Density-matrix conditions for a nine-site piece of the square lattice in the Hubbard model

The sites, with one orbital each, lie on a square grid:

 1   2
 3   4   5   6
     7   8
         9

The 10 nearest-neighbour bonds are 1–2, 3–4–5–6, 7–8–9, 1–3, 2–4, 4–7 and 5–8. The Hamiltonian is H = −t Σ hᵢⱼ + U Σ nᵢ↑nᵢ↓, where hᵢⱼ = Σσ (c†ᵢσ cⱼσ + h.c.) hops along a bond. Here t = 1 and U = 4, so energies are in units of t.

We bound E₀, the lowest energy of this finite lattice model with eight electrons and any spin, by minimizing ⟨H⟩ under conditions that every two-electron density matrix obeys. The dual solutions are verified in interval arithmetic.

Bounds are rounded outwards (lower ones down, upper ones up). Gaps, gains and their percentages come from the printed numbers.

The one-electron levels are ±2.550, ±1.644, ±0.778, ±0.433 and 0, so eight free electrons close a shell below a gap of 0.433. The best determinant found, which breaks spin symmetry with |n↑ − n↓| up to 0.86, gives E₀ ≤ −5.182 and a Lanczos vector of spin 0 over 15,876 determinants gives E₀ ≤ −6.165, a correlation energy of 0.983.

Averaged over spin rotations and the symmetry (2↔3), the one- and two-electron density matrices have 1218 distinct entries, which fix ⟨H⟩ and are tied by ⟨Σnᵢ⟩ = 8 and ⟨c†c(Σnᵢ − 8)⟩ = 0. Condition D asks for ⟨A†A⟩ ≥ 0 for every combination A of products cc, which gives blocks of 45 singlet and 36 triplet pairs. Alone, it lets all 28 electron pairs take the ground state of two electrons with the one-body terms divided by 7. That energy is at least −0.6361 for a singlet and −0.5992 for a triplet, so E₀ ≥ 28×(−0.6361) = −17.8108. This puts 6.84 electrons in one orbital.

Q does the same for c†c†, and G for c†c less a constant, with 81 charge and 81 spin operators. T1 and T2 ask for ⟨A†A + AA†⟩ ≥ 0 with A made of ccc or of c†cc, in which three-electron terms cancel. Here their terms lie on at most two sites or on one of the 16 connected triples. Symmetry splits the blocks further.

conditions | largest block | seconds | E₀ ≥ | gap/correlation energy
DQ | 37 | 1.0 | −8.245 | 212%
DG | 65 | 1.7 | −6.882 | 73%
DQG | 65 | 2.2 | −6.752 | 60%
DQG + T1 | 81 | 2.6 | −6.587 | 43%
DQG + T2 terms within a bond | 65 | 2.2 | −6.752 | 60%
DQG + T2 terms on any two sites | 179 | 3.8 | −6.632 | 48%
DQG + T1 + T2 | 251 | 7.5 | −6.419 | 26%

The optima found violate the missing conditions by these lowest eigenvalues, for A with a unit vector of coefficients over distinct products of spin orbitals.

optimum | Q (singlet, triplet) | G (charge, spin) | T1 (spin ½, 3/2) | T2 (spin ½, 3/2)
D | −2.8, −2.8 | −6.1, −21 | −2.6, −2.3 | −14, −14
DQ | imposed | −0.39, −0.43 | −0.094, −0.056 | −0.46, −0.44
DG | −0.075, ≥ 0 | imposed | −0.064, −0.021 | −0.072, −0.031
DQG | imposed | imposed | −0.034, −0.015 | −0.051, −0.038
DQG + T1 | imposed | imposed | imposed | −0.032, −0.030

A most violated T2 operator at the DQG optimum has 3%, 79% and 18% of its weight on one, two and three sites. Of the 0.333 that T1 and T2 gain together, T1 alone brings 50% and T2 within bonds 0%. Taking one block out of DQG lowers its unrounded bound by 0.443 for D's singlets, 0.308 for G's spin block, 0.130 for Q's singlets, 0.051 for G's charge block and 0.007 for D's triplets, and by under 0.001 for Q's triplets. Some of the uncertified optimal moments compare with the symmetry-averaged trial state's as follows.

moment | DQ | DQG | all five | trial state
⟨n₁⟩ | 0.864 | 0.879 | 0.890 | 0.918
⟨n₂⟩ | 0.865 | 0.877 | 0.900 | 0.949
⟨n₄⟩ | 0.863 | 0.852 | 0.831 | 0.781
⟨n₅⟩ | 0.932 | 0.915 | 0.920 | 0.947
⟨n₆⟩ | 0.926 | 0.926 | 0.927 | 0.947
⟨n₁↑n₁↓⟩ | 0.020 | 0.041 | 0.052 | 0.061
⟨n₂↑n₂↓⟩ | 0.012 | 0.037 | 0.052 | 0.066
⟨n₄↑n₄↓⟩ | 0.024 | 0.059 | 0.074 | 0.074
⟨n₅↑n₅↓⟩ | 0.042 | 0.075 | 0.090 | 0.100
⟨n₆↑n₆↓⟩ | 0.032 | 0.044 | 0.053 | 0.062
⟨h₁₂⟩ | 0.999 | 0.887 | 0.863 | 0.864
⟨h₂₄⟩ | 0.684 | 0.719 | 0.748 | 0.742
⟨h₄₅⟩ | 0.678 | 0.690 | 0.701 | 0.635
⟨h₄₇⟩ | 0.909 | 0.802 | 0.831 | 0.802
⟨h₅₆⟩ | 1.453 | 1.190 | 1.223 | 1.301
⟨S₁·S₂⟩ | −0.513 | −0.291 | −0.284 | −0.349
⟨S₂·S₄⟩ | −0.211 | −0.186 | −0.184 | −0.194
⟨S₄·S₅⟩ | −0.220 | −0.118 | −0.110 | −0.069
⟨S₄·S₇⟩ | −0.383 | −0.156 | −0.154 | −0.070
natural occupation 3 | 1.840 | 1.575 | 1.574 | 1.678
natural occupation 4 | 1.205 | 1.095 | 1.052 | 1.000
natural occupation 5 | 0.701 | 0.788 | 0.860 | 0.982
natural occupation 6 | 0.147 | 0.325 | 0.302 | 0.276

As the electron number N varies, the first three rungs give these lower bounds.

N | best determinant | trial spin | E₀ ≤ | DQ | DG | DQG | last gap/correlation energy
4 | −6.488 | 0 | −7.154 | −7.620 | −7.206 | −7.196 | 6.3%
5 | −6.732 | 1/2 | −7.522 | −8.329 | −7.700 | −7.660 | 17%
6 | −6.511 | 0 | −7.431 | −8.659 | −7.807 | −7.722 | 32%
7 | −5.897 | 1/2 | −6.855 | −8.611 | −7.534 | −7.418 | 59%
8 | −5.182 | 0 | −6.165 | −8.245 | −6.882 | −6.752 | 60%
9 | −4.362 | 1/2 | −5.124 | −7.176 | −5.545 | −5.495 | 49%
10 | −1.182 | 0 | −2.165 | −4.245 | −3.269 | −2.752 | 60%